Closed-form bounds for dibenz[a,h]anthracene in the Hubbard model

The molecule is C₂₂H₁₄, with the SMILES c1ccc2c(c1)ccc1cc3c(ccc4ccccc43)cc12. Its 22 carbons, numbered in that order, have one π orbital each, and the 26 bonds are 1–2–3–4–5–6, 7–8–…–20, 21–22, 1–6, 4–22, 5–7, 9–22, 11–20, 12–21 and 15–20. The Hamiltonian is H = −t Σ hᵢⱼ + U Σ nᵢ↑nᵢ↓, where hᵢⱼ = Σσ (c†ᵢσ cⱼσ + h.c.) hops along a bond. Here t = 1 and U = 3, so energies are in units of t.

We bracket E₀, the lowest energy of this finite lattice model with 22 π electrons, from the bond graph and its spectrum. Working figures are rounded, while bounds come from interval arithmetic.

Bounds are rounded outwards (lower ones down, upper ones up), and working figures to the nearest. Gaps and percentages come from the printed bounds.

The graph is bipartite, with the 11 atoms 1, 3, 5, 8, 10, 12, 14, 16, 18, 20 and 22 on one sublattice and 11 on the other, so by Lieb's theorem the ground state has spin 0. Its adjacency matrix A has no zero eigenvalues, and the eigenvalues are ±x, where y = x² solves y¹¹ − 26y¹⁰ + 287y⁹ − … − 144 = 0. So x = 2.5212, 2.3058, 1.9285, 1.6588, 1.4142 (twice), 1.1834, 1.0696, 0.7866, 0.6843 and 0.4735. Dropping the repulsion gives E₀ ≥ −2Σx ≥ −30.881.

At half filling the repulsion equals 1.5Σ(nᵢ − 1)². Give each atom all of its repulsion and half of each hop. Its d neighbours act as one orbital with hopping √d/2, so that star's lowest energy is 0.75 − √(0.5625 + d). With 14 of degree 2 and eight of degree 3, E₀ ≥ −14×0.8508 − 8×1.1375 = −21.0112.

Langer and Mattis's bound splits H − 16.5 by spin, into two copies of Tσ + 0.75Σsᵢ(nᵢσ − ½), where Tσ is one spin's hopping and sᵢ = 2nᵢ,−σ − 1 = ±1 is conserved. With s the diagonal matrix of those signs, each is at least −½tr√(A² + 0.5625 − 0.75(As + sA)). Changing sign on one sublattice reverses only the last term, so by concavity it can be dropped:
E₀ ≥ 16.5 − tr√(A² + 0.5625) ≈ 16.5 − 2(2.6304 + 2.4247 + 2.0692 + 1.8205 + 2×1.6008 + 1.4010 + 1.3063 + 1.0868 + 1.0153 + 0.8870) = −19.1856, and the certified bound is E₀ ≥ −19.186.

For upper bounds, let the two spins fill the negative levels of −A with opposite staggered potentials ±Δ. At Δ = 0.8, with ω = √(x² + Δ²), each eigenvalue ±x contributes −x²/ω to the hopping energy and Δ/ω to the total staggered moment.

x | eigenvalues | ω | x²/ω | Δ/ω
2.5212 | 2 | 2.6451 | 2.4031 | 0.3024
2.3058 | 2 | 2.4406 | 2.1784 | 0.3278
1.9285 | 2 | 2.0878 | 1.7814 | 0.3832
1.6588 | 2 | 1.8416 | 1.4941 | 0.4344
1.4142 | 4 | 1.6248 | 1.2309 | 0.4924
1.1834 | 2 | 1.4284 | 0.9804 | 0.5601
1.0696 | 2 | 1.3357 | 0.8565 | 0.5989
0.7866 | 2 | 1.1219 | 0.5515 | 0.7131
0.6843 | 2 | 1.0527 | 0.4448 | 0.7600
0.4735 | 2 | 0.9296 | 0.2412 | 0.8606

The hopping energy is −26.7864, and the moment per atom is m = 0.53866. Each atom's double occupancy is (1 − mᵢ²)/4, and uneven moments only lower the total, so this spin-density wave's repulsion is at most 16.5(1 − m²) ≈ 11.7124, and E₀ ≤ −15.073. A self-consistent unrestricted determinant reaches −15.114, with |n↑ − n↓| = 0.62 (10, 21), 0.60 (7, 8, 13, 14), 0.59 (6, 16), 0.58 (3, 19), 0.57 (2, 18), 0.56 (1, 17), 0.48 (11, 22), 0.47 (4, 9, 12, 20) and 0.46 (5, 15) on the atoms in brackets.

The free determinant Φ can also be mixed with Σ(nᵢ↑ − ½)(nᵢ↓ − ½)Φ. Φ's bond orders pᵢⱼ = (sign A)ᵢⱼ are 0.626 (1–2), 0.703 (1–6), 0.697 (2–3), 0.595 (3–4), 0.544 (4–5), 0.451 (4–22), 0.579 (5–6), 0.499 (5–7), 0.778 (7–8), 0.501 (8–9), 0.605 (9–10), 0.513 (9–22) and 0.629 (10–11) up to symmetry. Before rounding, they have Σp⁴ = 3.797 over all pairs and Σp³ = 5.830 over bonds. By Wick's theorem the new state has norm² v = (22 + 2×3.797)/16 = 1.850, and lies (30.880 + 2×5.830)/(4v) = 5.749 above Φ. This two-state mixture has about −14.380 + 2.8745 − √(2.8745² + 9v), and gives E₀ ≤ −16.496.

A product of singlets puts the six-electron ground state on the hexagons {1, 2, 3, 4, 5, 6}, {9, 10, 11, 12, 21, 22} and {15, 16, 17, 18, 19, 20} (at most −4.4333 each) and the two-electron one on 7–8 and 13–14 (1.5 − √6.25 = −1.0000 each). The other six bonds average to zero, so E₀ ≤ −15.299.

With the two-state mixture, −19.186 ≤ E₀ ≤ −16.496, a gap of 16% of that state's binding energy from separate atoms. Redoing the closed-form constructions at other U, with Δ retuned (to 0, the free determinant, for U ≤ 2), gives:

U | E₀ ≥ | ≤ spin-density wave | ≤ two-state mixture | ≤ product of singlets | gap to the best of these
0.5 | −28.286 | −28.130 | −28.209 | −25.356 | 0.27%
1 | −25.990 | −25.380 | −25.685 | −22.926 | 1.2%
2 | −22.177 | −19.880 | −20.963 | −18.700 | 5.8%
4 | −16.807 | −11.938 | −12.158 | −12.662 | 33%
8 | −10.913 | −6.349 | 4.741 | −7.088 | 54%
16 | −6.153 | −3.230 | 38.046 | −3.673 | 68%